Bounds on the lowest ²B₂ and ⁴B₂ levels of He₂H₂³⁺ (triangle with a long tail, R = 1.5 bohr)

Three electrons move in the continuum around fixed nuclei: He(1), He(2) and H(1) form an equilateral triangle of side R, and H(2) is a distance 2R beyond H(1), on the line from the triangle's centre, where R = 1.5. In atomic units Ĥ = h₁ + h₂ + h₃ + 1/r₁₂ + 1/r₁₃ + 1/r₂₃, with h = −∇²/2 − 2/r_He(1) − 2/r_He(2) − 1/r_H(1) − 1/r_H(2). Energies omit the nuclear repulsion, 2·2/1.5 + 4/1.5 + 1/3 + 2·2/4.364 ≈ 6.583. The point group is C2v, with He(1) at (0, 0.75, −0.93), He(2) at (0, −0.75, −0.93), H(1) at (0, 0, 0.37) and H(2) at (0, 0, 3.37). In each of the sectors ²B₂ (transforming like y) and ⁴B₂, the levels are E₀ ≤ E₁ ≤ …, with each multiplet counted once. Enclose E₀.

Bounds are rounded outwards (lower ones and ρ down, upper ones up). Percentage gaps come from the printed numbers.

The simplest bound unites the centres. With the hydrogen-like g_A = −∇²/2 − 6/r_A, h = (1/3)g_He(1) + (1/3)g_He(2) + (1/6)g_H(1) + (1/6)g_H(2), so dropping the repulsion and filling each g's shells gives at least −40.5 for doublets (1s² 2s) and −27 for quartets (1s 2s 2p). The states of h below −0.87 are counted by the eigenvalues above 1 of its Birman–Schwinger kernel. Expanding that in 2024 Sturmians, with a bound on the rest, shows that eigenvalue number 29 is at most 0.982, so there are only 28: 12×a₁ + 7×b₂ + 6×b₁ + 3×a₂. Gaussian orbitals |i⟩ approximate those, and 2×b₁ + 4×a₁ + 2×b₂ + a₂ more allow for correlation. Bounds on their residuals prove h ≥ Σ eᵢ|i⟩⟨i| − 0.87(1 − P), where P projects on all 37. These are the main ones used below, with their radius about the centre of charge, their mean inverse distance from each kind of centre (which shows where they sit) and their e:

orbital | √⟨r²⟩ | ⟨1/r_He(1)⟩ | ⟨1/r_H(1)⟩ | ⟨1/r_H(2)⟩ | e
1a₁ | 1.26 | 1.36 | 0.79 | 0.24 | −4.621
1b₂ | 1.44 | 1.45 | 0.65 | 0.23 | −3.682
2a₁ | 1.32 | 0.73 | 1.31 | 0.31 | −2.855
1b₁ | 1.75 | 0.69 | 0.63 | 0.24 | −2.362
3a₁ | 2.5 | 0.53 | 0.50 | 0.35 | −1.983
4a₁ | 2.4 | 0.58 | 0.50 | 0.41 | −1.807
2b₂ | 2.1 | 0.56 | 0.60 | 0.30 | −1.774
5a₁ | 2.9 | 0.48 | 0.47 | 0.62 | −1.750
1a₂ | 2.4 | 0.53 | 0.46 | 0.23 | −1.567
3b₂ | 3.0 | 0.53 | 0.39 | 0.19 | −1.527

Without repulsion a configuration has its bare energy, the sum of its e. Bazley's projection restores part of the repulsion: by Cauchy–Schwarz, 1/r₁₂ is at least the operator that is (Q r₁₂ Q)⁻¹ on a set Q of orbital pairs and 0 elsewhere. One use of it is to split Ĥ into pairs, as half the sum of hᵢ + hⱼ + 2/rᵢⱼ. Each term is then above −7.050 (³B₂) as a triplet and −7.515 (¹A₁) as a singlet. That gives (3/4)(−7.050 − 7.515) ≥ −10.924 for doublets, which have on average 3/2 pairs of each kind, and (3/2)(−7.050) ≥ −10.575 for quartets, whose three pairs are all triplets. With the three projected repulsions kept together, a state with an electron outside P is only known to lie above the other two electrons' bound plus that electron's −0.87. That is a ceiling on the bounds, at −8.320 − 0.87 = −9.190 for doublets and −7.664 − 0.87 = −8.534 for quartets. With all pairs in Q, the sectors with the lowest bounds are:

sector | lowest configuration | bare | configurations | E₀ ≥
²B₂ | (1a₁)² 1b₂ | −4.621 − 4.621 − 3.682 = −12.924 | 4288 | −10.497
²A₁ | (1a₁)² 2a₁ | −4.621 − 4.621 − 2.855 = −12.097 | 4512 | −9.985
²B₁ | (1a₁)² 1b₁ | −4.621 − 4.621 − 2.362 = −11.604 | 4144 | −9.532
²A₂ | (1a₁)² 1a₂ | −4.621 − 4.621 − 1.567 = −10.809 | 3928 | ceiling
⁴B₂ | 1a₁ 1b₂ 2a₁ | −4.621 − 3.682 − 2.855 = −11.158 | 1982 | −9.380
⁴A₂ | 1a₁ 1b₂ 1b₁ | −4.621 − 3.682 − 2.362 = −10.665 | 1892 | −8.908
⁴A₁ | 1a₁ 1b₂ 2b₂ | −4.621 − 3.682 − 1.774 = −10.077 | 1968 | −8.613
⁴B₁ | 1a₁ 1b₂ 1a₂ | −4.621 − 3.682 − 1.567 = −9.870 | 1928 | ceiling

The next bare energies in ²B₂ are 1a₁ 1b₂ 2a₁ at −11.158, (1a₁)² 2b₂ at −11.016 and (1a₁)² 3b₂ at −10.769. The next bare energies in ⁴B₂ are 1a₁ 1b₂ 3a₁ at −10.286, 1a₁ 1b₂ 4a₁ at −10.110 and 1a₁ 1b₂ 5a₁ at −10.053. With Q limited to pairs of the lowest orbitals (45 s in all), the ceiling and the first two levels' bounds are:

orbitals | ²B₂ ceiling | E₀ ≥ | E₁ ≥ | ⁴B₂ ceiling | E₀ ≥ | E₁ ≥
2 | −9.271 | −10.684 | −10.569 | −8.583 | −10.569 | −9.697
3 | −9.262 | −10.675 | −10.167 | −8.583 | −9.697 | −9.521
4 | −9.259 | −10.671 | −10.164 | −8.583 | −9.697 | −9.521
6 | −9.241 | −10.639 | −10.146 | −8.568 | −9.461 | −9.449
9 | −9.238 | −10.621 | −9.896 | −8.565 | −9.449 | −9.202
13 | −9.234 | −10.607 | −9.531 | −8.561 | −9.432 | −8.967
28 | −9.226 | −10.587 | −9.342 | −8.555 | −9.420 | −8.956
32 | −9.206 | −10.550 | −9.316 | −8.541 | −9.398 | −8.939
37 | −9.190 | −10.497 | −9.296 | −8.534 | −9.380 | −8.929

For a normalized ψ of K symmetrized correlated Gaussians, λ = ⟨Ĥ⟩ is an upper bound and r = (Ĥ − λ)ψ is the residual. If λ < ρ ≤ E₁, then (Ĥ − E₀)(Ĥ − ρ) ≥ 0, which gives Temple's E₀ ≥ λ − ‖r‖²/(ρ − λ). Even with half its kinetic energy, h is certified to stay above −7.2. So with T the electrons' kinetic energy and any s > 0, Ĥ + c ≥ (T + s)/2 for c = 21.6 + s/2. Dividing the product by Ĥ + c discounts the residual's short wavelengths, and gives the weighted bound E₀ ≥ λ − μ(ρ + c)/(ρ − λ) for a certified μ ≥ 2⟨r|(T + s)⁻¹|r⟩. Both norms are rounded up far enough to cover the rounding of λ.

²B₂ has ρ = −9.296, s = 5 and c = 24.1:

K | λ | ‖r‖² | μ | Temple's bound | weighted bound | seconds
4 | −10.272 | 8.57 | 0.160 | −19.06 | −12.699 | 0.2
8 | −10.334 | 6.75 | 0.0843 | −16.84 | −11.537 | 0.4
16 | −10.371 | 4.92 | 0.0371 | −14.95 | −10.882 | 1.0
32 | −10.385 | 2.96 | 0.0131 | −13.11 | −10.564 | 3.5
64 | −10.3907 | 1.60 | 0.00380 | −11.86 | −10.4421 | 13
128 | −10.3922 | 0.828 | 0.000990 | −11.148 | −10.4056 | 47
256 | −10.39253 | 0.439 | 0.000246 | −10.793 | −10.39586 | 190

In the last row ρ − λ = 1.09653, so the weighted bound subtracts 0.000246·14.804/1.09653 ≤ 0.00333.

⁴B₂ has ρ = −8.929, s = 5 and c = 24.1:

K | λ | ‖r‖² | μ | Temple's bound | weighted bound | seconds
4 | −9.205 | 7.04 | 0.141 | −34.8 | −16.956 | 0.2
8 | −9.278 | 5.98 | 0.0845 | −26.5 | −12.952 | 0.4
16 | −9.317 | 4.13 | 0.0362 | −20.0 | −10.733 | 1.2
32 | −9.333 | 2.65 | 0.0133 | −15.90 | −9.833 | 3.7
64 | −9.339 | 1.47 | 0.00361 | −12.93 | −9.473 | 16
128 | −9.3408 | 0.814 | 0.000967 | −11.32 | −9.3765 | 52
256 | −9.34122 | 0.404 | 0.000228 | −10.322 | −9.34962 | 250

In the last row ρ − λ = 0.41222, so the weighted bound subtracts 0.000228·15.171/0.41222 ≤ 0.00840.

Here are the lower bounds together. In brackets is each one's gap to the best upper bound, relative to the ionization energy (the ion's ground energy, from a separate trial function, less this level's upper bound: −8.275 + 10.392 = 2.117 for ²B₂) and the mean electron repulsion (1.683 for ⁴B₂).

method | ²B₂ | ⁴B₂
united centres | −40.5 (1422%) | −27 (1049%)
bare | −12.924 (120%) | −11.158 (108%)
pairs | −10.924 (25%) | −10.575 (73%)
Bazley, 37 orbitals | −10.497 (4.9%) | −9.380 (2.3%)
Temple | −10.793 (19%) | −10.322 (58%)
weighted | −10.39586 (0.16%) | −9.34962 (0.50%)
E₀ ∈ | [−10.39586, −10.39253] | [−9.34962, −9.34122]

⁴B₂ − ²B₂ is in [1.04291, 1.05464], and the first row whose bound on ⁴B₂ proves that order is "Bazley, 37 orbitals". Adding at least 6.583 for the centres puts ²B₂ above −3.813, at least 1.034 above separated ground-state He + He⁺ + H⁺ + H⁺ (at most −(2 − 5/16)² − 2 ≤ −4.847, by a screened 1s² trial function). Adding at least 6.583 for the centres puts ⁴B₂ above −2.767, at least 1.733 above separated ground-state He⁺ + He⁺ + H + H⁺ (−2 − 2 − 1/2 = −4.5). The lowest doublet is ²B₂, as the same methods give ²A₁ ≥ −9.985, ²B₁ ≥ −9.532 and at least −9.190 in every other sector. The lowest quartet is ⁴B₂, as the same methods give ⁴A₂ ≥ −8.908, ⁴A₁ ≥ −8.613 and at least −8.534 in every other sector. The last trial functions have these means, which are not bounds (Σ runs over the electrons or their pairs, and equivalent centres are averaged):

state | kinetic energy | r₁₂ | Σ1/rᵢⱼ | Σ1/r_He(1) | Σ1/r_H(1) | Σ1/r_H(2)
²B₂ | 5.498 | 1.63 | 2.313 | 3.809 | 2.255 | 0.714
⁴B₂ | 5.737 | 2.06 | 1.683 | 3.344 | 2.552 | 0.832